Temple and Lehmann bounds for a hollow exponential well in the s wave

In the continuum in three dimensions, H = −∇² + V(r) (ħ = 1, mass ½), with V(r) = −100r e^(−r). Bound the lowest level E with ℓ = 0, using N-term polynomials in r times r e^(−1.25r) or in r² times r e^(−0.5r²) as reduced radial functions. Errors are relative to the binding energy.

Bounds are rounded outwards (lower ones down, upper ones up), and Temple's parameter ρ is rounded down. Errors and the gap come from the printed numbers.

Temple's bound, E ≥ ⟨H⟩ − σ²/(ρ − ⟨H⟩) with σ² = ⟨H²⟩ − ⟨H⟩², follows from (H − E)(H − ρ) ≥ 0. It needs a ρ above ⟨H⟩ and no higher than the rest of this sector's spectrum. Interval arithmetic shows V ≥ −0.157 − 41.757696 sech²(0.32r). That Pöschl–Teller potential, a constant plus α²s(s − 1)/sinh²(αr) − α²b(b + 1) sech²(αr) with α = 0.32, s = 1 and b = 19.7, adds −α²(b − s − 2n)² to that constant for n nodes. It therefore has its second level at −0.157 − (0.32·16.7)² ≈ −28.715, so take ρ = −28.8. For reference, node counting gives −32.589028 < E < −32.589027. The tables give the N-term Ritz upper bound, that state's variance and Temple bound, and Lehmann's lower bound. Brackets give errors from the middle of the node count's interval.

For u = r e^(−1.25r), Hu/u = 2.5/r − 1.5625 − 100r e^(−r). ⟨1/r⟩ = 5/4 = 1.25 and ⟨r e^(−r)⟩ = 750/2401 ≈ 0.3123698, so ⟨H⟩ ≈ −29.67448. The square is 6.25/r² − 7.8125/r + 2.44140625 − 500e^(−r) + 312.5r e^(−r) + 10000r²e^(−2r), so ⟨H²⟩ ≈ 19.5313 − 9.7656 + 2.4414 − 182.2157 + 97.6156 + 1016.1053 ≈ 943.712 and σ² ≈ 63.14. Temple subtracts 63.14/0.8745 ≈ 72.20.
With u normalized and ru added, the matrices of 1, H and H² are S ≈ [[1, 1.2], [1.2, 1.92]], H ≈ [[−29.6745, −35.0744], [−35.0744, −49.9992]] and G ≈ [[943.712, 1074.29], [1074.29, 1437.35]]. From the unrounded entries, Ritz's equation is λ² + 47.4908λ + 528.094 ≈ 0. Lehmann's bound, the best Temple bound in the span, is the root below ρ of det(G − ρH − λ(H − ρS)), here λ² + 110.315λ + 888.093 ≈ 0.
N | Ritz | its σ² | its Temple bound | Lehmann
1 | −29.6744 (8.9%) | 63.13710 | −101.9 (213%) | −101.9 (213%)
2 | −29.724 (8.8%) | 68.95 | −104.4 (220%) | −101.6 (212%)
3 | −31.1 (4.6%) | 26.1 | −42.5 (30%) | −41.7 (28%)
4 | −32.02 (1.7%) | 24.6 | −39.7 (22%) | −37.0 (14%)
6 | −32.16 (1.3%) | 25.8 | −39.9 (22%) | −35.3 (8.3%)
8 | −32.481 (0.33%) | 3.715 | −33.50 (2.8%) | −33.23 (2.0%)
At N = 8 (40 ms), the Ritz state's innermost 1% of probability carries 28% of σ², and its outermost 1% carries 41%.

For u = r e^(−0.5r²), Hu/u = 3 − r² − 100r e^(−r). ⟨r²⟩ = 3/2 = 1.5 and ⟨r e^(−r)⟩ ≈ 0.333015857, so ⟨H⟩ ≈ −31.8015857. The square is 9 − 6r² + r⁴ − 600r e^(−r) + 200r³e^(−r) + 10000r²e^(−2r), so ⟨H²⟩ ≈ 9.000000 − 9.000000 + 3.750000 − 199.809514 + 95.955246 + 1127.168886 ≈ 1027.06462 and σ² ≈ 15.7238. Temple subtracts 15.7238/3.00159 ≈ 5.238.
Adding r²u gives S ≈ [[1, 1.5], [1.5, 3.75]], H ≈ [[−31.8016, −47.2276], [−47.2276, −105.238]] and G ≈ [[1027.06, 1505.17], [1505.17, 3054.66]]. From the unrounded entries, Ritz's equation is λ² + 55.2077λ + 744.200 ≈ 0. Lehmann's is λ² + 57.2693λ + 750.002 ≈ 0.
N | Ritz | its σ² | its Temple bound | Lehmann
1 | −31.80 (2.4%) | 15.7 | −37.1 (14%) | −37.1 (14%)
2 | −31.81 (2.4%) | 16.3 | −37.3 (14%) | −37.0 (14%)
3 | −32.08 (1.6%) | 11.0 | −35.5 (8.9%) | −35.0 (7.4%)
4 | −32.36 (0.70%) | 5.55 | −34.0 (4.3%) | −33.56 (3.0%)
6 | −32.560 (0.089%) | 0.908 | −32.81 (0.68%) | −32.76 (0.52%)
8 | −32.5867 (0.0071%) | 0.101 | −32.614 (0.077%) | −32.611 (0.067%)
At N = 8 (1.0 s), the Ritz state's innermost 1% of probability carries 31% of σ², and its outermost 1% carries 43%. The node count's ρ = −24.85 would take Lehmann's bound to −32.58990 (0.0027%).

With ρ = −28.8, the tables give at best −32.611 ≤ E ≤ −32.5867, a gap of 0.075%.